Gap of an XYZ ferromagnet at its factorizing field on the breathing pyrochlore lattice

Spins ½ sit on the breathing pyrochlore lattice (each site has 3 up-tetrahedron bonds and 3 down-tetrahedron bonds). H sums a term h over the bonds: P + 2Q on up-tetrahedron bonds and 2P + 4Q on down-tetrahedron bonds, where P projects on |↑↑⟩ − 3|↓↓⟩ and Q on the singlet. Bound the least nonzero level Δ in the limit of large tori.

All bounds are rounded outwards (lower ones down, upper ones up). The percentage width comes from the printed bounds.

In Pauli matrices, h = 3/4 − (13/20)XX′ − (7/20)YY′ − (1/4)ZZ′ − (1/5)(Z + Z′) on up-tetrahedron bonds and h = 3/2 − (13/10)XX′ − (7/10)YY′ − (1/2)ZZ′ − (2/5)(Z + Z′) on down-tetrahedron bonds. The two uniform products of |↑⟩ ± (√3/3)|↓⟩ have zero energy, and overlap by 1/2 per site.

Upper bounds. Call one ground state's spin 0 and the orthogonal spin 1. Then h on up-tetrahedron bonds gives 01 the energy 13/10 and 11 the energy 2/5, with amplitude −7/10 for 01 ↔ 10 and −√3/5 for 01 ↔ 11; h on down-tetrahedron bonds gives 01 the energy 13/5 and 11 the energy 4/5, with amplitude −7/5 for 01 ↔ 10 and −2√3/5 for 01 ↔ 11. Waves of a few flips become orthogonal to both ground states on large tori. One flip spread evenly over all sites costs 3 × 3/5 + 3 × 6/5 = 27/5. The normalized uniform waves of one flip, two on up-tetrahedron bonds and two on down-tetrahedron bonds have the matrix [[27/5,−3√2/5,−6√2/5], [−3√2/5,92/5,0], [−6√2/5,0,67/5]], whose lowest level gives Δ ≤ 5.01. Bloch waves of all configurations within 1, 2, 3 moves of one flip (16, 96, 662 per cell, 0.2 s) give 5.01, 4.94, 4.92, and 92.8% of the best one's weight is on single flips. Allowing up to 4 moves gains nothing in the first 3 digits.

Lower bounds come from H² ≥ γH. In H², products of disjoint bonds are ≥ 0, and adjacent ones obey {h,h′} ≥ −c(h + h′), with c set by the worse parity sector of three spins:
down-tetrahedron then down-tetrahedron, on ↓↑↑, ↑↓↑, ↑↑↓, ↓↓↓: h + h′ = [[11,−10,0,−3], [−10,20,−10,0], [0,−10,11,−3], [−3,0,−3,18]]/5, {h,h′} = [[20,−110,109,−57], [−110,200,−110,60], [109,−110,20,−57], [−57,60,−57,162]]/25, c = 89/55
down-tetrahedron then up-tetrahedron, on ↓↑↑, ↑↓↑, ↑↑↓, ↓↓↓: h + h′ = [[21,−20,0,−3], [−20,30,−10,0], [0,−10,12,−6], [−3,0,−6,27]]/10, {h,h′} = [[20,−110,109,−57], [−110,200,−110,60], [109,−110,20,−57], [−57,60,−57,162]]/50, c = 1.1461 ≤ 1.147
up-tetrahedron then up-tetrahedron, on ↓↑↑, ↑↓↑, ↑↑↓, ↓↓↓: h + h′ = [[11,−10,0,−3], [−10,20,−10,0], [0,−10,11,−3], [−3,0,−3,18]]/10, {h,h′} = [[20,−110,109,−57], [−110,200,−110,60], [109,−110,20,−57], [−57,60,−57,162]]/100, c = 89/110
Also h ≤ h² ≤ 2h on up-tetrahedron bonds and 2h ≤ h² ≤ 4h on down-tetrahedron bonds. So the weakest bonds, the down-tetrahedron ones, are left with γ = 2 − 6 × 1.147 − 4 × 89/55 ≈ −11, which proves nothing.

Knabe's argument squares the star of bonds at each site, which counts each adjacent pair once and each h² twice. The star of 6 has gap ≥ 0.909. Then the weakest bonds, the down-tetrahedron ones, are left with γ = 0.909 + 0.909 − 4 ≈ −2.2, which proves nothing.
The triangles of bonds have gap 6/5 or 12/5. Square each instead, correct the count of h², and pay c for the adjacent pairs left over. Then the weakest bonds, the up-tetrahedron ones, are left with γ = 2 × 6/5 − 2 − 6 × 1.147 ≈ −6.5, which proves nothing.

A semidefinite program instead splits H² − γH, sharing out its nearby products and each P and Q among clusters so that every cluster's operator is ≥ 0:
clusters added | shapes so far | unknown weights | Δ ≥ | seconds
three connected sites | 3 | 8 | fails (≈ −1.3) | 0.03
a site with its neighbours and all their mutual bonds | 4 | 28 | 1.60 | 0.2
loops of 3 and 6 sites | 5 | 36 | 1.89 | 0.3
all connected sets of 4 | 13 | 88 | 1.89 | 0.5
all connected sets of 5 | 29 | 316 | 2.40 | 1
two loops with a common bond, up to 7 sites | 31 | 368 | 2.96 | 2
Without the products of disjoint bonds, the last row would give 0.902.

So 2.96 ≤ Δ ≤ 4.92, a width of 40% of the upper bound.